Casimir bounds for spins 1/2 and 1 on an elongated pentagonal bipyramid

Sites 1…10 have spin s = 1; sites 11, 12 have spin s = 1/2. H = Σ J Sᵢ·Sⱼ over 25 bonds:
J = 4 on 1–2, 1–5, 1–6, 2–3, 2–7, 3–4, 3–8, 4–5, 4–9, 5–10, 6–7, 6–10, 7–8, 8–9, 9–10
J = 3 on 1–11, 2–11, 3–11, 4–11, 5–11, 6–12, 7–12, 8–12, 9–12, 10–12
Bound E₀, the lowest of its 236,196 energies, by splitting H into solvable pieces.

Bounds are rounded outwards (lower ones down, upper ones up). Gaps, the slack and its shares come from the printed numbers.

If H is a sum of pieces, E₀ is at least the sum of their lowest eigenvalues. S(A) sums the spins on the sites A, so S(A)² = Σ s(s+1) + 2Σ Sᵢ·Sⱼ. Two such spins of sizes a and b, coupled to c (written a ⊗ b → c), have S(A)·S(B) = [c(c+1) − a(a+1) − b(b+1)]/2. Images are under the 20 symmetries generated by (1 2)(3 5)(6 7)(8 10), (1 5 4 3 2)(6 10 9 8 7) and (1 6)(2 7)(3 8)(4 9)(5 10)(11 12).

Minimizing each bond, E₀ ≥ −15×4×1×(1 + 1) − 10×3×(1/2)×(1 + 1) = −150. That would need S₁·S(2,5,6,11) = −3×2 − 1 = −7, below its minimum −4.5.

A star is a site with some of its neighbours. A linear program shares the couplings among stars:
  S₁₁·S(1…5) ≥ −(1/2)×(5 + 1) = −3; likewise S₁₂·S(6…10)
  2 S₁·S(2,5,6,11) ≥ −2×1×(7/2 + 1) = −9 [10 images]
Pairs in several pieces get their full J: 2×2 = 4 on 1–2, 1–6; 2 + 1 = 3 on 1–11 (and pairs equivalent by symmetry). So E₀ ≥ −2×3 − 10×9 = −96. No weights do better: ⟨Sᵢ·Sⱼ⟩ = −1 on 1–2; −1.9 on 1–6; −0.6 on 1–11 (and images) obeys all such inequalities at this energy. But it makes S(1,2,11)² = 4.75 + 2×(−1 − 2×0.6) = 0.35, below its minimum 0.75.

Adding triangles:
  S₁·S(2,5,6) ≥ −1×(3 + 1) = −4 [10 images]
  0.5 S₁·S(2,6,11) ≥ −0.5×1×(5/2 + 1) = −1.75 [20 images]
  0.5 S(1,2,11)² ≥ 0.5×(1/2)×(3/2) = 0.375 [10 images]
Pairs in several pieces get their full J: 3×1 + 2×0.5 = 4 on 1–2; 2×1 + 4×0.5 = 4 on 1–6; 2×1 + 2×0.5 = 3 on 1–11 (and pairs equivalent by symmetry). Subtract the squares' s(s+1) terms, 10×2 + 5×0.75 = 23.75. So E₀ ≥ −10×4 − 20×1.75 + 10×0.375 − 23.75 = −95. Bicliques such as S(1,3)·S(2,11) gain nothing.

S(A)², S(B)² and S(A)·S(B) commute, so mixed pieces are solvable too, bonded or not:
  −0.03 S₁·S(2,3,7,10,12) + 0.01 S(2,3,7,10,12)² is least at 1 ⊗ 3/2 → 5/2: −0.03×1.5 + 0.01×3.75 = −0.0075 [20 images]
  −0.04 S₁₁·S(1,6,7,8,9) + 0.005 S(1,6,7,8,9)² is least at 1/2 ⊗ 2 → 5/2: −0.04×1 + 0.005×6 = −0.01 [20 images]
  1.86 S₁·S(2,5,6,11) + 0.27 S(2,5,6,11)² is least at 1 ⊗ 5/2 → 3/2: 1.86×(−3.5) + 0.27×8.75 = −4.1475 [10 images]
  −0.06 S(1,11)·S(3,7,8) + 0.02 S(1,11)² + 0.02 S(3,7,8)² is least at 3/2 ⊗ 2 → 7/2: −0.06×3 + 0.02×3.75 + 0.02×6 = 0.015 [20 images]
  −0.23 S₁·S(3,4,11) + 0.08 S(3,4,11)² is least at 1 ⊗ 1/2 → 3/2: −0.23×0.5 + 0.08×0.75 = −0.055 [10 images]
  −0.98 S₁·S₇ ≥ −0.98×1×1 = −0.98; likewise S₁·S₁₀, S₂·S₆, S₂·S₈, S₃·S₇, S₃·S₉, S₄·S₈, S₄·S₁₀, S₅·S₆ and S₅·S₉
  0.01 S₁·S₁₁ ≥ −0.01×(1/2)×(1 + 1) = −0.01; likewise S₂·S₁₁, S₃·S₁₁, S₄·S₁₁, S₅·S₁₁, S₆·S₁₂, S₇·S₁₂, S₈·S₁₂, S₉·S₁₂ and S₁₀·S₁₂
Pairs in several pieces get their full J: 2×1.86 + 0.16 + 2×0.04 + 2×0.02 + 6×0.01 − 2×0.03 = 4 on 1–2; 0.54 + 2×0.02 + 6×0.01 − 2×0.03 − 2×0.06 − 2×0.23 = 0 on 1–3; 2×1.86 + 4×0.04 + 4×0.02 + 4×0.01 = 4 on 1–6; 2×0.54 + 2×0.04 + 2×0.02 + 2×0.01 − 4×0.03 − 2×0.06 − 0.98 = 0 on 1–7; 4×0.02 + 4×0.01 − 2×0.06 = 0 on 1–8; 1.86 + 2×0.54 + 2×0.16 + 2×0.04 + 4×0.02 + 0.01 − 2×0.04 − 2×0.06 − 0.23 = 3 on 1–11; 0.54 + 4×0.02 − 2×0.03 − 8×0.04 − 4×0.06 = 0 on 1–12 (and pairs equivalent by symmetry). Subtract the squares' s(s+1) terms, 12.6×2 + 4.1×0.75 = 28.275. So E₀ ≥ −20×0.0075 − 20×0.01 − 10×4.1475 + 20×0.015 − 10×0.055 − 10×0.98 − 10×0.01 − 28.275 = −80.25.

Any state's mean energy bounds E₀ from above. A collinear state with 3, 5, 6, 7, 9, 11 down frustrates 1–2, 3–11, 5–11, 6–7, 8–12, 10–12 and gives −13×4 − 6×1.5 + 4×1.5 + 2×4 = −47. In a coupled state Sᵢ acts as gᵢS(A) (projection theorem), with g = 1 at first. Joining A to B adds the energy K times the product S(A)·S(B), where K = Σ J gᵢgⱼ over the bonds between them:
  Align S(1,7) to 2: g = 1/2.
  Align S(2,6) to 2: g = 1/2.
  Align S(3,5) to 2: g = 1/2.
  Align S(8,10) to 2: g = 1/2.
  S(8,10) with S₁₂, 2 ⊗ 1/2 → 3/2: product (3.75 − 6 − 0.75)/2 = −1.5, K = 2×3×(1/2) = 3, energy −4.5; g scales by (6 − 1.5)/3.75 = 6/5 and −1/5.
  S₄ with S(8,10,12), 1 ⊗ 3/2 → 5/2: product (8.75 − 2 − 3.75)/2 = 1.5, K = 0, energy 0; g scales by (2 + 1.5)/8.75 = 2/5 and 3/5.
  S(4,8,10,12) with S₉, 5/2 ⊗ 1 → 3/2: product (3.75 − 8.75 − 2)/2 = −3.5, K = 4×(2/5) + 2×4×(9/25) + 3×(−3/25) = 4.12, energy −14.42; g scales by (8.75 − 3.5)/3.75 = 7/5 and −2/5.
  S(1,7) with S(2,6), 2 ⊗ 2 → 0: product (0 − 6 − 6)/2 = −6, K = 4×4×(1/2)×(1/2) = 4, energy −24.
  S(4,8,9,10,12) with S₁₁, 3/2 ⊗ 1/2 → 2: product (6 − 3.75 − 0.75)/2 = 0.75, K = 3×(14/25) = 1.68, energy 1.26; g scales by (3.75 + 0.75)/6 = 3/4 and 1/4.
  S(3,5) with S(4,8…12), 2 ⊗ 2 → 0: product (0 − 6 − 6)/2 = −6, K = 2×4×(21/50)×(1/2) + 2×4×(189/500)×(1/2) + 2×3×(1/4)×(1/2) = 3.942, energy −23.652.
So E₀ ≤ −4.5 − 14.42 − 24 + 1.26 − 23.652 = −65.312, with S = 0.

method | certified E₀ | relative gap to −72.750
25 bonds | ≥ −150.000 | 106%
+ 162 stars | ≥ −96.000 | 32%
+ 10 triangles | ≥ −95.000 | 31%
+ 15 bicliques | ≥ −95.000 | 31%
100 pieces as above | ≥ −80.250 | 10%
best mixed pieces found on pairs, ≤ 6 connected sites, stars or bicliques (0.1 s) | ≥ −79.919 | 9.9%
SDP, ⟨O†O⟩ ≥ 0 for O linear in the spins (8 moments, <0.1 s) | ≥ −107.054 | 47%
SDP, O quadratic (143 moments, 0.2 s) | ≥ −74.824 | 2.9%
collinear | ≤ −47.000 | 35%
coupled | ≤ −65.312 | 10%
matrix-product state (80 multiplets kept, S = 0, 2 s) | ≤ −72.750 | 0

Uncertified ⟨Sᵢ·Sⱼ⟩, averaged over images, in the matrix-product state (coupled state in brackets): −1.015 (−0.804) on 1–2, −1.420 (−1.334) on 1–6, −0.125 (−0.216) on 1–11. The last split's slack, −72.75 + 80.25 = 7.5, divides among its pieces by how far their means in that state (from unrounded correlations) exceed their minima:
piece | mean | minimum | share with images
−0.98 S₁·S₇ | −0.727 | −0.98 | 34%
1.86 S₁·S(2,5,6,11) + 0.27 S(2,5,6,11)² | −3.955 | −4.1475 | 26%
−0.23 S₁·S(3,4,11) + 0.08 S(3,4,11)² | 0.075 | −0.055 | 17%
−0.06 S(1,11)·S(3,7,8) + 0.02 S(1,11)² + 0.02 S(3,7,8)² | 0.054 | 0.015 | 10%
−0.03 S₁·S(2,3,7,10,12) + 0.01 S(2,3,7,10,12)² | 0.021 | −0.0075 | 8%
−0.04 S₁₁·S(1,6,7,8,9) + 0.005 S(1,6,7,8,9)² | 0.005 | −0.01 | 4%
0.01 S₁·S₁₁ | −0.001 | −0.01 | 1%